11 to 43 fermions held together by softened gravity

N identical fermions move in the three-dimensional continuum at zero total momentum, with H = Σpᵢ²/2m + Σv(rᵢⱼ) over all pairs and v(r) = −erf(r)/r. Units are ħ = m = 1. They have four spin states. Bound the bottom E of the spectrum when these hold 3 + 3 + 3 + 2, 3 + 3 + 3 + 3, 8 + 8 + 8 + 7 or 11 + 11 + 11 + 10 particles.

Bounds are rounded outwards (lower ones down, upper ones up), with each boson energy in the summary rounded up. Gaps come from the printed numbers.

Pairs. At zero total momentum H is the sum over pairs of ap² + v with a = 2/N (Hall–Post), so an even pair is above that operator's lowest even level, and an odd pair above its lowest odd one (0 if there is none). Even pairs outnumber odd ones by at most Σ(column − row) over the Young diagram whose columns are the spin populations.
Stars. H is also half the sum, over each choice of a central particle, of the others moving independently around it in ap² + v with a = 1/(N − 1) (Lévy-Leblond). They must fill its levels by Pauli's rule. Let Fₙ be the sum of the lowest n states; labels such as 1p count the levels within a partial wave. A spin state with n particles then contributes [(N − n)Fₙ + nFₙ₋₁]/2.
Upper bounds come from determinants of oscillator orbitals, the lowest being exp(−r²/2s), filled in the order x, y, z, xx, xy, xz, yy, …. With Q quanta, their internal kinetic energy is (Q + (3/2)(N − 1))/2s, and their potential energy is a sum of Talmi integrals Iₖ, the means of v in the densities r²ᵏ exp(−r²/2s). As v is concave in r², any tangent α + λr² lies above it, and that solvable problem bounds E from the same side (envelope theory).

N = 3 + 3 + 3 + 2. At a = 2/11 the even and odd levels are at least −0.5401 and −0.2903. The diagram gives 5, so at least 25 of the 55 pairs are odd, and E ≥ 30 × (−0.5401) + 25 × (−0.2903) ≥ −23.47. At a = 1/10 the lowest states are at or above −0.6565 (1s) and −0.4220 (1p ×3), so E ≥ 12 F₃ + 9 F₂ + F₁ = 12 × (−1.5005) + 9 × (−1.0785) + 1 × (−0.6565) ≥ −28.37. The determinant has Q = 7 and ⟨H⟩ = 11/s + (51/2)I₀ + (41/2)I₁ + 9I₂. At s = 0.925, I₀, I₁, … ≈ −0.668394, −0.523771, −0.435475, so ⟨H⟩ ≈ 11.892 − 31.701 and E ≤ −19.80. The tangent at r = 1.89 has α ≈ −0.77183 and λ ≈ 0.069065, so E ≤ 55α + 22√(22λ) ≤ −15.33.

N = 3 + 3 + 3 + 3. At a = 1/6 the even and odd levels are at least −0.5578 and −0.3087. The diagram gives 6, so at least 30 of the 66 pairs are odd, and E ≥ 36 × (−0.5578) + 30 × (−0.3087) ≥ −29.35. At a = 1/11 the lowest states are at or above −0.6738 (1s) and −0.4436 (1p ×3), so E ≥ 18 F₃ + 6 F₂ = 18 × (−1.5610) + 6 × (−1.1174) ≥ −34.81. The determinant has Q = 8 and ⟨H⟩ = 12.25/s + 30I₀ + 24I₁ + 12I₂. At s = 0.852, I₀, I₁, … ≈ −0.68620, −0.54206, −0.45242, so ⟨H⟩ ≈ 14.38 − 39.02 and E ≤ −24.64. The tangent at r = 1.81 has α ≈ −0.7987 and λ ≈ 0.07693, so E ≤ 66α + 24.5√(24λ) ≤ −19.42.

N = 8 + 8 + 8 + 7. At a = 2/31 the even and odd levels are at least −0.7326 and −0.5203. The diagram gives −60, so on average at least 262.5 of the 465 pairs are odd, and E ≥ 202.5 × (−0.7326) + 262.5 × (−0.5203) ≥ −285.0. At a = 1/30 the lowest states are at or above −0.8297 (1s), −0.6569 (1p ×3), −0.5329 (2s) and −0.5068 (1d ×5), so E ≥ 34.5 F₈ + 24 F₇ + 3.5 F₆ = 34.5 × (−4.8537) + 24 × (−4.3469) + 3.5 × (−3.8401) ≥ −285.3. The determinant has Q = 42 and ⟨H⟩ = 43.5/s + (3921/32)I₀ + (3035/16)I₁ + (307/8)I₂ + (1169/16)I₃ + (1323/32)I₄. At s = 0.423, I₀, I₁, … ≈ −0.830499, −0.703630, −0.611646, −0.543128, −0.490727, so ⟨H⟩ ≈ 102.84 − 318.67 and E ≤ −215.8. The tangent at r = 1.44 has α ≈ −0.9273 and λ ≈ 0.1263, so E ≤ 465α + 87√(62λ) ≤ −187.7.

N = 11 + 11 + 11 + 10. At a = 2/43 the even and odd levels are at least −0.7834 and −0.5904. The diagram gives −147, so at least 525 of the 903 pairs are odd, and E ≥ 378 × (−0.7834) + 525 × (−0.5904) ≥ −606.1. At a = 1/42 the lowest states are at or above −0.8712 (1s), −0.7184 (1p ×3), −0.6009 (2s), −0.5815 (1d ×5) and −0.4918 (2p ×3), so E ≥ 48 F₁₁ + 33 F₁₀ + 5 F₉ = 48 × (−7.0266) + 33 × (−6.5348) + 5 × (−5.9533) ≥ −582.7. The determinant has Q = 69 and ⟨H⟩ = 66/s + ⟨V⟩. At s = 0.335, ⟨H⟩ ≈ 197.01 − 648.88 and E ≤ −451.8. The tangent at r = 1.34 has α ≈ −0.9607 and λ ≈ 0.1436, so E ≤ 903α + 132√(86λ) ≤ −403.6.

Summary. The first bound puts every pair in the even level. The gap is between the best lower bound and the upper one, relative to the size of the lower bound.
N | no Pauli rule | parity | stars | upper bound | gap
3 + 3 + 3 + 2 | −29.71 | −23.47 | −28.37 | −19.80 | 16% (parity)
3 + 3 + 3 + 3 | −36.82 | −29.35 | −34.81 | −24.64 | 16% (parity)
8 + 8 + 8 + 7 | −340.7 | −285.0 | −285.3 | −215.8 | 24% (parity)
11 + 11 + 11 + 10 | −707.5 | −606.1 | −582.7 | −451.8 | 22% (stars)
Subtracting the energy of a Gaussian state of as many bosons proves that antisymmetry costs at least −23.47 + 29.38 = 5.91 for N = 11, −29.35 + 36.45 = 7.10 for N = 12, −285.0 + 339.8 = 54.8 for N = 31 and −582.7 + 706.3 = 123.6 for N = 43.